Weighted Anderson clusters for a spin-½ Heisenberg strip with three sites, one triangle and one square per cell

Each cell n ∈ ℤ has spins aₙ, bₙ and cₙ of length ½ (ħ = 1), and

H = Σₙ [aₙ·bₙ + aₙ·cₙ + aₙ·aₙ₊₁ + bₙ·cₙ + cₙ·aₙ₊₂].

Bound the ground-state energy per cell, e, by sharing each coupling among its copies in a finite cluster, equally and then optimally.

Gaps come from the printed, rounded bounds.

If the translates of K add up to H, then e is at least K's lowest level. All bounds are verified and rounded outwards. On the consecutive sites c₁, a₂, b₂, c₂, a₃ (written c₁…a₃), equal shares give

K = a₂·b₂ + a₂·c₂ + a₂·a₃ + b₂·c₂ + c₁·a₃.

The sectors of K begin at −1.75 for total spin ½ (5 multiplets), −0.835 for 3/2 (4) and 1.25 for 5/2 (1). So e ≥ −1.75.

On b₁…a₃, equal shares give

K = a₂·b₂ + a₂·c₂ + a₂·a₃ + (1/2) (b₁·c₁ + b₂·c₂) + c₁·a₃.

The sectors of K begin at −1.699 for total spin 0 (5 multiplets), −1.8242 for 1 (9), −0.842 for 2 (5) and 1.25 for 3 (1). So e ≥ −1.825.

The lowest multiplet has ⟨b₁·c₁⟩ = −0.35 and ⟨b₂·c₂⟩ = 0.25. To first order, moving part of a positive coupling to a copy with a higher mean raises the level. Optimizing and rounding gives

K = a₂·b₂ + a₂·c₂ + a₂·a₃ + 0.25 b₁·c₁ + 0.75 b₂·c₂ + c₁·a₃.

The sectors of K begin at −(9 + √21)/8 ≈ −1.698 for total spin 0, −1.695 for 1, −0.838 for 2 and 1.25 for 3. So e ≥ −1.698. This cluster's −1.697 in the table below uses the shares before rounding.

Matrix-product states of bond dimension χ give e ≤ −1.097 (χ = 2), −1.295 (χ = 4), −1.322 (χ = 8), −1.334 (χ = 16) and −1.337 (χ = 32 to 48). For 12 of the 25 clusters tried, picked by their results, the table has the lower bound with equal shares, that level's total spin, and the bound with optimized shares. A gap is the distance to −1.337 as a fraction of |e| ≈ 1.337.

cluster | spins | states | equal shares | total spin | gap | optimized | gap | time
c₁…a₃ | 5 | 32 | −1.75 | ½ | 31% | −1.75 | 31% | 0.02 s
b₁…a₃ | 6 | 64 | −1.825 | 1 | 36% | −1.697 | 27% | 0.03 s
a₁…a₃ | 7 | 128 | −1.727 | ½ | 29% | −1.603 | 20% | 0.03 s
c₁…a₄ | 8 | 256 | −1.625 | 0 | 22% | −1.433 | 7.2% | 0.1 s
b₁…a₄ | 9 | 512 | −1.628 | ½ | 22% | −1.432 | 7.1% | 0.2 s
a₁…a₄ | 10 | 1024 | −1.616 | 0 | 21% | −1.420 | 6.2% | 0.3 s
a₁…b₄ | 11 | 2048 | −1.630 | ½ | 22% | −1.420 | 6.2% | 0.3 s
b₁…c₄ | 11 | 2048 | −1.595 | ½ | 19% | −1.430 | 7.0% | 0.4 s
c₁…a₅ | 11 | 2048 | −1.501 | ½ | 12% | −1.409 | 5.4% | 0.3 s
b₁…a₅ | 12 | 4096 | −1.571 | 0 | 18% | −1.405 | 5.1% | 0.7 s
a₁…a₅ | 13 | 8192 | −1.510 | ½ | 13% | −1.386 | 3.7% | 2 s
c₁…a₆ | 14 | 16384 | −1.472 | 0 | 10% | −1.375 | 2.8% | 4 s

So −1.375 ≤ e ≤ −1.337. The lower bound comes from the row c₁…a₆, by a separate certificate that is not printed. Optimized, c₁…a₄ already beats the −1.472 of 14 spins with equal shares.

On c₁…a₆, the rounded shares below, listed from left to right, prove e ≥ −1.376. This cluster's −1.375 in the table above uses the shares before rounding. At the optimum, some state of the lowest level gives all copies of a term one mean. The means are uncertified.

term | copies' means at equal shares | new shares | common mean at the optimum | trial state
aₙ·bₙ | −0.62, −0.06, 0.03, 0.00 | 0.18, 0.28, 0.36, 0.18 | −0.090 | −0.049
aₙ·cₙ | −0.16, −0.06, −0.10, 0.00 | 0.19, 0.26, 0.37, 0.18 | −0.117 | −0.114
aₙ·aₙ₊₁ | −0.28, −0.23, −0.21, −0.50 | 0.12, 0.32, 0.38, 0.18 | −0.313 | −0.314
bₙ·cₙ | 0.09, −0.55, −0.58, −0.75 | 0.32, 0.27, 0.33, 0.08 | −0.464 | −0.503
cₙ·aₙ₊₂ | −0.57, −0.62, −0.36, −0.34 | 0.12, 0.41, 0.31, 0.16 | −0.391 | −0.358

Periodic rings have the uncertified energies per cell −1.2804 for 3 cells (above [−1.375, −1.337]), −1.3682 for 4 (inside) and −1.3307 for 5 (above).

With coupling J on cₙ·aₙ₊₂, the cluster b₁…a₃ has these rounded best shares. The upper bounds use χ ≤ 16.

J | equal-share bound | shares of bₙ·cₙ | e ≥ | e ≤
0.25 | −1.519 | 0.48, 0.52 | −1.509 | −1.200
0.5 | −1.582 | 0.4, 0.6 | −1.540 | −1.223
1.5 | −2.141 | 0.1, 0.9 | −1.998 | −1.564
2 | −2.485 | 0.1, 0.9 | −2.346 | −1.851